Gap of an XYZ ferromagnet at its factorizing field on the triangular lattice

Spins ½ sit on the triangular lattice (each site has 6 neighbours). H sums a term h over the bonds: P + (2/3)Q, where P projects on 3|↑↑⟩ − 4|↓↓⟩ and Q on the singlet. Bound the least nonzero level Δ in the limit of large tori.

All bounds are rounded outwards (lower ones down, upper ones up). The percentage width comes from the printed bounds.

In Pauli matrices, h = 5/12 − (61/150)XX′ + (11/150)YY′ + (1/12)ZZ′ − (7/100)(Z + Z′). The two uniform products of |↑⟩ ± (√3/2)|↓⟩ have zero energy, and overlap by 1/7 per site.

Upper bounds. Call one ground state's spin 0 and the orthogonal spin 1. Then h gives 01 the energy 61/75 and 11 the energy 1/25, with amplitude 11/75 for 01 ↔ 10 and −2√3/25 for 01 ↔ 11. Waves of a few flips become orthogonal to both ground states on large tori. One flip spread evenly over all sites costs 6 × 24/25 = 144/25. The normalized uniform waves of one flip and two on bonds have the matrix [[144/25,−12/25], [−12/25,219/25]], whose lowest level gives Δ ≤ 5.69. The best one-flip Bloch wave found gives Δ ≤ 4.441. Bloch waves of all configurations within 1 move of one flip (4 per cell, 0.04 s) give 4.424, and 99.5% of the best one's weight is on single flips. Allowing up to 5 moves gains nothing in the first 4 digits.

Lower bounds come from H² ≥ γH. In H², products of disjoint bonds are ≥ 0, and adjacent ones obey {h,h′} ≥ −c(h + h′), with c set by the worse parity sector of three spins:
on ↓↑↑, ↑↓↑, ↑↑↓, ↓↓↓: h + h′ = [[52,−25,0,−36], [−25,50,−25,0], [0,−25,52,−36], [−36,0,−36,96]]/75, {h,h′} = [[1350,−1300,1921,−2628], [−1300,1250,−1300,1800], [1921,−1300,1350,−2628], [−2628,1800,−2628,4608]]/5625, c = 0.1464 ≤ 0.147
Also (2/3)h ≤ h² ≤ h. So each bond is left with γ = 2/3 − 10 × 0.147 ≈ −0.80, which proves nothing.

Knabe's argument squares the star of bonds at each site, which counts each adjacent pair once and each h² twice. The star of 6 has gap ≥ 0.777. Then each bond is left with γ = 0.777 + 0.777 − 1, and Δ ≥ 0.554.
The triangles of bonds have gap 34/25. Square each instead, correct the count of h², and pay c for the adjacent pairs left over. Then each bond is left with γ = 2 × 1.36 − 1 − 6 × 0.147, and Δ ≥ 0.838.

A semidefinite program instead splits H² − γH, sharing out its nearby products and each P and Q among clusters so that every cluster's operator is ≥ 0:
clusters added | shapes so far | unknown weights | Δ ≥ | seconds
three connected sites | 3 | 6 | 1.25 | 0.03
a site with its neighbours and all their mutual bonds | 4 | 19 | 4.392 | 0.1
all connected sets of 4 | 11 | 71 | 4.392 | 0.3
all connected sets of 5 | 33 | 377 | 4.412 | 1
Without the products of disjoint bonds, the last row would give 2.16.

So 4.412 ≤ Δ ≤ 4.424, a width of 0.27% of the upper bound.